Delsarte–Yudin and Cohn–Woo three-point bounds for 5 axes on ℝP² with the Yukawa repulsion exp(−3r)/r

N = 5 undirected axes in ℝ³ act as classical particles. Two at an angle θ have the distance r = sin θ. The energy E sums exp(−3r)/r over all 10 pairs, and E₀ is its minimum.

Bounds are rounded outwards (lower ones down, upper ones up). The percentages that pairs and triples leave or close come from the printed bounds, and shares of the slack are rounded so that they add up.

Write exp(−3r)/r as f(t), with t = cos²θ. The zonal polynomials of ℝP² are P₁ = (3t − 1)/2, P₂ = (35t² − 30t + 3)/8, P₃ = (231t³ − 315t² + 105t − 5)/16, P₄ = (6435t⁴ − 12012t³ + 6930t² − 1260t + 35)/128, … By the addition theorem, each structure factor S_k = 1 + (2/5) Σ_pairs P_k(t) is a sum of squares. For h = Σ c_k P_k,
E = 12.5 c₀ − 2.5 h(1) + Σ_pairs (f − h) + 2.5 Σ_(k≥1) c_k S_k,
so E₀ ≥ 12.5 c₀ − 2.5 h(1) if h ≤ f and c₁, c₂, … ≥ 0.

Where should h touch f? The uniform moments are ⟨t^j⟩ = 1/3, 1/5, … If S₁ to S_m vanished, a particle's 4 partners would have Σ t^j = 5⟨t^j⟩ − 1 = 2/3, 0, … up to j = m. Rule m, the Gauss or Radau quadrature for these sums, puts w partners at each root t of a polynomial. As f's derivatives are nonnegative, its Hermite interpolant there is an h ≤ f. Each has c_k ≥ 0, and proves E₀ ≥ 2.5 Σ w f. The last column is the rule's own 1 + Σ w P_(m+1)(t), which no real configuration can make negative. All entries are calculated from the unrounded t and w.
m | polynomial | t (w) | f(t) | lower bound | S_(m+1)
1 | 6t − 1 | 1/6 (4) | 0.07083 | 0.7083 | 0.49
At m = 2, the rule has a root outside (0, 1). Rule 1 has S₃ = 2.2, S₄ = −0.036, S₅ = 1.3, S₆ = 1.5, S₇ = 0.14. Imposing S_k ≥ 0 up to k = 12 gives 0.7089.

The tangent at t = 0.2 is, to 5 decimals,
h = 0.0764 + 0.17589(t − 0.2)
= 0.04123 + 0.17589t
= 0.09986 + 0.11726 P₁.
Here f − h = (t − 0.2)² f⁽²⁾(ξ)/2 ≥ 0, h(1) = 0.2171 and E₀ ≥ 0.705.

Rule 1 needs equiangular axes with Σ_z (x·z)(z·y) = (5/3) x·y. Among the 3 triangles on a pair, positive minus negative products of cosines would number (−1/3)/√t = −0.8165, so 1.0918 would be positive, which isn't an integer. About one particle, each of its partners would see others at azimuthal cosines 0.29 (×1.092), −0.69 (×1.908), so (from the unrounded values) their structure factors on S¹ would start 0, 0, 1.6, −0.48, 3.26, 1.48, first negative at k = 4.

For three distinct particles x, y, z let u = x·y, v = x·z, p = y·z − uv and q = (1 − u²)(1 − v²). The zonal polynomials of the azimuths about x become Q₀ = 1, Q₁ = p, Q₂ = 2p² − q, Q₃ = 4p³ − 3pq, Q₄ = 8p⁴ − 8p²q + q², Q₅ = 16p⁵ − 20p³q + 5pq², … Averaged over triples, for i, j of the parity of k, M_k[i, j] = 3⟨u^i v^j Q_k⟩ + ⟨u^(i+j) (1 − u²)^k⟩ is positive semidefinite, by the same addition theorem, and the Gram determinant requires q ≥ p². A semidefinite program adds this up to total degree D, and interval arithmetic verifies its bound.
D | moments | nearest shells t (w) with w > 0.06, uncertified | lower bound | seconds
8 | 14 | 0 (0.3), 0.18 (3.6), 0.35 (0.1) | 0.7168 | 0.2
12 | 33 | 0 (0.2), 0.11 (1), 0.2 (2.8) | 0.7192 | 0.4
16 | 63 | 0.003 (0.3), 0.1 (0.3), 0.18 (3.3), 0.3 (0.1) | 0.7198 | 0.8
20 | 107 | 0.0001 (0.3), 0.05 (0.1), 0.17 (2.5), 0.22 (1.1), 0.33 (0.1) | 0.7199 | 7.7

The best of 1000 numerical descents has, numerically, the point group D5d and the same distances around every particle. Its pairs lie at t = 0.094 (×5), 0.251 (×5), where f = 0.06047, 0.08608 (at the unrounded t). Its verified energy gives 0.7199 ≤ E₀ ≤ 0.7328. Pairs alone leave 3.3% of the upper bound. Triples close 33.1% of that at D = 8, 43.1% at D = 12, 45.6% at D = 16 and 46.0% at D = 20, leaving 1.8%.

At D = 8 the gain over pairs (uncertified) falls to 37% without M₁, under 1% without M₂ and under 1% without M₄. It stays above 95% without any one of q ≥ p², M₀ and M₃. At D = 20, S₁ to S₅ are 0.013, 0.53, 2.0, 0.30, 0.97 in the relaxed optimum and 0.035, 0.54, 1.9, 0.36, 1.1 in the trial. On the trial, the certificate's slack comes from M₄ (57%), penalized triangles (24%), M₇ (8%) and smaller terms (11%). No pair's slack can exceed the gap, so interval bounds on it show that a ground state has every r ≥ 0.32.